Heat-bath dynamics of the paths of a 3-state Markov chain

A doubly infinite sequence of the letters a, b, c is a stationary Markov chain, whose transition matrix is [[2,2,0], [1,0,3], [1,3,0]]/4. At rate 1 each site is redrawn given all the others. Bound the generator's gap Δ in equilibrium.

All bounds are rounded outwards (lower ones down, upper ones up). The percentage width comes from the printed bounds, as does the factor after “at least”, which is rounded down.

Minus the generator is H = Σhᵢ, with projectors hᵢ = 1 − (conditional average over site i). In each context, with a dot for that site, the odds of a:b:c are
2:1:0 in a·a
2:0:3 in b·a
2:0:9 in b·b
2:3:0 in c·a
Elsewhere its value is forced.
The moves connect all fillings of 3 or more sites, so only constants are invariant.

H² is H plus anticommutators, and only nearby ones can be negative. They obey {hᵢ,hⱼ} ≥ −c(hᵢ + hⱼ), with c the largest canonical correlation below 1 between the two sites, given the rest. The leading cases, one for each nonzero value:
context | joint weights | c²
a··a | [[4,2,0], [2,0,3], [0,0,0]] | 23/45
a··b | [[4,0,0], [2,0,9], [0,0,0]] | 36²/(4·11·6·9) = 6/11
b··a | [[4,2,0], [0,0,0], [6,9,0]] | 24²/(6·15·10·11) = 16/275
c··a | [[4,2,0], [6,0,9], [0,0,0]] | 11/25
c··b | [[4,0,0], [6,0,27], [0,0,0]] | 108²/(4·33·10·27) = 18/55
So c ≤ 0.739: H² ≥ (1 − 2c)H has coefficient −0.478 and fails.

The transfer matrix on a, b, c is [[2,2,0], [1,0,3], [1,3,0]]/4. From (4x + 3)(4x − 1)(x − 1) = 0 its top eigenvalue is 1, with left vector (7, 8, 6) and right (1, 1, 1). So P(aa) = 1/6, P(ab) = 1/6, P(ba) = 2/21, P(bc) = 2/7, P(ca) = 1/14, P(cb) = 3/14.

Upper bounds. A test function Σₓe^(ikx)uₓ gives Δ ≤ f/S, its Dirichlet form over its variance, per site. Below, [w] is 1 where the string w occurs and 0 elsewhere. For u = [b] − [c] at k = π, f sums probability × rate × |change|² over one direction of each move that contributes: (c→a)a 1/14 × 2/5 × 1; (c→a)b 3/14 × 2/11 × 1; a(b→a)a 1/24 × 2/3 × 1; c(b→a)a 3/56 × 2/5 × 1. S is the Fourier sum of the covariances at all distances. The best few distinct bounds from each length of string, with k the best multiple of π/2 or π/3 for each u:
u | mean | covariance at distance 0, 1, … | k | S | f | Δ ≤
[b] | 8/21 | 104/441, −64/441, 103/882 | π | 152/105 | 31/630 | 31/912
[c] | 2/7 | 10/49, −4/49, 31/392 | π | 34/35 | 26/385 | 13/187
[a] − [b] | −1/21 | 314/441, −43/441, 643/3528 | π | 46/21 | 916/3465 | 0.121
[b] − [c] | 2/21 | 290/441, −449/882, 1333/3528 | π | 494/105 | 809/6930 | 0.0249
[bc] | 2/7 | 10/49, −4/49, 31/392 | π | 34/35 | 26/385 | 13/187
[cb] | 3/14 | 33/196, −9/196, 117/1568 | π | 111/140 | 93/1540 | 31/407
[bcb] | 3/14 | 33/196, −9/196, 117/1568 | π | 111/140 | 93/1540 | 31/407
[cbc] | 9/56 | 423/3136, −81/3136, 405/6272 | π | 1251/2240 | 0.100 | 0.180
Optimizing u on 2, 3, 4, 5, 6 sites (3, 6, 12, 24, 48 parameters, 0.07 s) gives Δ ≤ 0.0224, 0.0204, 0.0200, 0.0198, 0.0198 at k = π.

Lower bounds. Let εₘ be the least nonzero level of m consecutive terms with the worst fixed boundary. Terms more than 1 apart commute, so their products are ≥ 0, and ‖h‖ ≤ 1. Squaring the block and adding its translates, as Knabe did, then gives Δ ≥ (mεₘ − 1)/(m − 1), which no length below makes positive. A semidefinite program also finds a γ for which H² − γH splits into positive m-term pieces and positive distant products, so Δ ≥ γ.
m | largest matrix | εₘ ≥ | that boundary | unknowns in the program | γ | seconds
2 | 4 | 0.2614 | a…b | 4 | fails (≈ −0.080) | 0.02
3 | 8 | 0.0904 | c…b | 26 | fails (≈ −0.034) | 0.03
4 | 16 | 0.0904 | c…c | 126 | fails (≈ −0.0019) | 0.06
5 | 32 | 0.0650 | c…b | 550 | 0.0118 | 0.3
6 | 64 | 0.0547 | a…a | 2294 | 0.0173 | 4
7 | 128 | 0.0463 | a…a | – | not run | 0.06
8 | 256 | 0.0406 | a…a | – | not run | 0.2

So 0.0173 ≤ Δ ≤ 0.0198, a width of 13% of the upper bound. The level ε₈ exceeds Δ by a factor of at least 2.0.